Glauber dynamics of the Ising antiferromagnet on the stack of honeycomb layers

Every site of the stack of honeycomb layers (each site has 3 in-plane bonds and 2 interlayer bonds) has a spin + or −. A configuration's weight has a factor 3/4 per in-plane bond with equal spins and 4/5 per interlayer bond with equal spins. At rate 1 each site is redrawn given the rest. Bound the generator's least nonzero decay rate Δ, for all large periodic systems whose sides are multiples of 6 cells.

All bounds and ranges are rounded outwards (lower limits down, upper ones up). The percentage width comes from the printed bounds.

Dobrushin's bound. A one-site difference between two coupled copies heals at rate 1. It spreads to a neighbour no faster than its influence, the total variation by which it changes that neighbour's law. So Δ ≥ 1 − Σ influence. Throughout, outside neighbours are treated as independent, even if shared or adjacent, which only adds cases. A site's law, as one neighbour (the partner) changes, with one row for each value of its odds:
other neighbours | odds +:− without the partner | P(+) if the partner is +, − | influence (decimals rounded up)
in-plane bond (largest only):
in-plane ++, interlayer ++ | 9:25 | 27/127, 12/37 | 525/4699
in-plane ++, interlayer +− | 9:16 | 27/91, 3/7 | 12/91
in-plane ++, interlayer −− | 225:256 | 675/1699, 75/139 | 0.1423
in-plane +−, interlayer ++ | 16:25 | 12/37, 64/139 | 700/5143
in-plane +−, interlayer +− | 1:1 | 3/7, 4/7 | 1/7
in-plane +−, interlayer −− | 25:16 | 75/139, 25/37 | 700/5143
in-plane −−, interlayer ++ | 256:225 | 64/139, 1024/1699 | 0.1423
in-plane −−, interlayer +− | 16:9 | 4/7, 64/91 | 12/91
interlayer bond:
in-plane +++, interlayer + | 27:80 | 27/127, 27/91 | 972/11557
in-plane +++, interlayer − | 135:256 | 27/91, 675/1699 | 0.1006
in-plane ++−, interlayer + | 3:5 | 12/37, 3/7 | 27/259
in-plane ++−, interlayer − | 15:16 | 3/7, 75/139 | 108/973
in-plane +−−, interlayer + | 16:15 | 64/139, 4/7 | 108/973
in-plane +−−, interlayer − | 5:3 | 4/7, 25/37 | 27/259
in-plane −−−, interlayer + | 256:135 | 1024/1699, 64/91 | 0.1006
in-plane −−−, interlayer − | 80:27 | 64/91, 100/127 | 972/11557
Here 1 − (3·1/7 + 2·108/973) gives Δ ≥ 340/973.

Pairs. Minus the generator is a sum H of projectors hₓ = 1 − (conditional average over site x), which commute unless adjacent, so H² ≥ H + Σ{h,h′} over bonds. Also {h,h′} ≥ −c(h + h′), with c the two sites' maximal correlation given the rest. The largest distinct values:
bond | their odds without each other | joint weights | c²
in-plane | 1:1, 1:1 | [[3,4], [4,3]] | 7²/(7·7·7·7) = 1/49
interlayer | 15:16, 15:16 | [[225,300], [300,256]] | 32400²/(525·556·525·556) = 11664/946729
So the largest c on each bond equals the largest influence, and this gains nothing on Dobrushin.

Clusters. A semidefinite program shares the products in H² among the bonds and the connected sets of k sites, so that each set's Σb{h,h′} + Σah is ≥ 0 for every boundary. Then Δ ≥ 1 − Σa, summed over the sets that contain a site.
k | shapes | boundary cases | Δ ≥ (each a constant) | Δ ≥ (each a depends on the neighbours) | unknowns in the latter | seconds
2 | 2 | 81 | 0.349 | 0.378 | 34 | 0.06
3 | 3 | 927 | 0.358 | 0.383 | 163 | 1
Without the positive products of non-neighbours, k = 3 gives 0.383.

Upper bound. Δ ≤ ⟨H²⟩/⟨H⟩ for any test function. Take Σεₓuₓ, with u = 1, −1 on +, − and ε alternating in sign. With dₓ = hₓuₓ, the ratio is 1 + 2Σ_bonds Re(ε*ε′)⟨dd′⟩/Σ_sites |ε|²⟨d²⟩. Each average lies between its extremes over all boundary conditions of a surrounding patch:
patch | ⟨d²⟩ | ⟨dd′⟩ in-plane | ⟨dd′⟩ interlayer | Δ ≤
10 sites (0.02 s) | 0.875 to 0.928 | 0.112 to 0.127 | 0.0869 to 0.0976 | 0.451
14 sites (0.05 s) | 0.891 to 0.923 | 0.115 to 0.126 | 0.0889 to 0.0965 | 0.434
20 sites (0.8 s) | 0.903 to 0.92 | 0.118 to 0.124 | 0.0911 to 0.0958 | 0.418
Per cell, the last is 1 + (−6·0.118 − 4·0.0911)/(2·0.92). So 0.383 ≤ Δ ≤ 0.418, a width of 8.4% of the upper bound.